The spin of five strongly repelling electrons on a seven-site cluster with 10 bonds

The seven sites have one orbital each, and the 10 bonds are 1–2–3–4–5, 6–7, 1–4, 2–4, 2–5, 2–7 and 4–6. The Hamiltonian is H = −t Σ hᵢⱼ + U Σ nᵢ↑nᵢ↓, where hᵢⱼ = Σσ (c†ᵢσ cⱼσ + h.c.) hops along a bond. Here t = 1, so energies are in units of t.

This finite Hubbard model holds five electrons, and E(S) is its lowest energy with total spin S. Which spin does the ground state have at large U, and from which U on can that be proved?

Each U that suffices for the proof is rounded up, as are bounds marked ≤. Ratios come from the printed numbers.

The one-electron levels are −3.27307, −0.85956, 0 (three times), 2 and 2.13264. The fully polarized state fills the lowest five, for an energy of −4.1326 at any U. Let T be the hopping, P project on states with no doubly occupied site, and Q = 1 − P. At U = ∞ only PTP is left.

S | multiplets in P | in Q | lowest of T | lowest of PTP
1/2 | 105 | 385 | −8.2653 | −4.32577
3/2 | 84 | 140 | −7.4057 | −4.37690
5/2 | 21 | 0 | −4.1326 | −4.13264

The quartet wins at U = ∞, and since that state feels no repulsion, its energy E* ≈ −4.37690 is an upper bound at every U. For another spin, let γ be the height of PTP above E*, and κ the depth of T below E*, so that Q(H − E*)Q ≥ U − κ. With B = QTP, the Schur complement shows that this spin lies above E* once U > κ + ‖B(PTP − E*)⁻¹B†‖, and more crudely once U > κ + ‖B‖²/γ. For S = 1/2 the crude value is about 3.8884 + 19.63/0.05113. Keeping all of QHQ gives the exact U at which the spin passes E*. Each value is rounded up and verified (0.1 s in all), and covers every larger U. S = 5/2 has no states in Q, and stays above E*.

S | κ | γ | ‖B‖² | U that suffices: crude | with the resolvent | with all of QHQ
1/2 | 3.8884 | 0.05113 | 19.63 | 388 | 256 | 249

So the ground state is a quartet for every U ≥ 249. The crude test asks for 1.56 times that, and the resolvent for 1.03 times. The quartet's own energy is lower at finite U, and an upper bound found at one U holds for all smaller U. Using it in place of E* extends the proof a step at a time.

from U | E(3/2) ≤ | first other spin to reach it | proved down to U
249 | −4.4118 | 1/2 | 148
148 | −4.4355 | 1/2 | 116
116 | −4.4517 | 1/2 | 101
101 | −4.4627 | 1/2 | 92
92 | −4.4711 | 1/2 | 86.6
86.6 | −4.4770 | 1/2 | 83.2

Together these prove S = 3/2 for all U ≥ 83.2, and one more step would gain under 3%. Uncertified values of E(S) − E*, for the spins that depend on U, are:

U | S = 1/2 | S = 3/2
10 | −1.016 | −0.796
20 | −0.538 | −0.421
50 | −0.197 | −0.173
100 | −0.075 | −0.087
200 | −0.012 | −0.043
500 | 0.026 | −0.017
1000 | 0.038 | −0.009

Other electron numbers N < 7 go the same way.

N | E* | other S | κ | γ | ‖B‖² | U with the resolvent | with all of QHQ
2 | −5.0772 (S = 0) | 1 | −0.9446 | 0.9446 | 0.00 | 0 | 0
3 | −5.5016 (S = 1/2) | 3/2 | −1.3690 | 1.3690 | 0.00 | 0 | 0
4 | −5.0380 (S = 0) | 1 | 2.3677 | 0.0180 | 15.75 | 565 | 559
4 | the same | 2 | −0.9054 | 0.9054 | 0.00 | 0 | 0
6 | −2.9032 (S = 0) | 1 | 5.3621 | 0.0169 | 20.39 | 924 | 918
6 | the same | 2 | 4.5025 | 0.0523 | 16.32 | 303 | 297
6 | the same | 3 | −0.7706 | 0.7706 | 0.00 | 0 | 0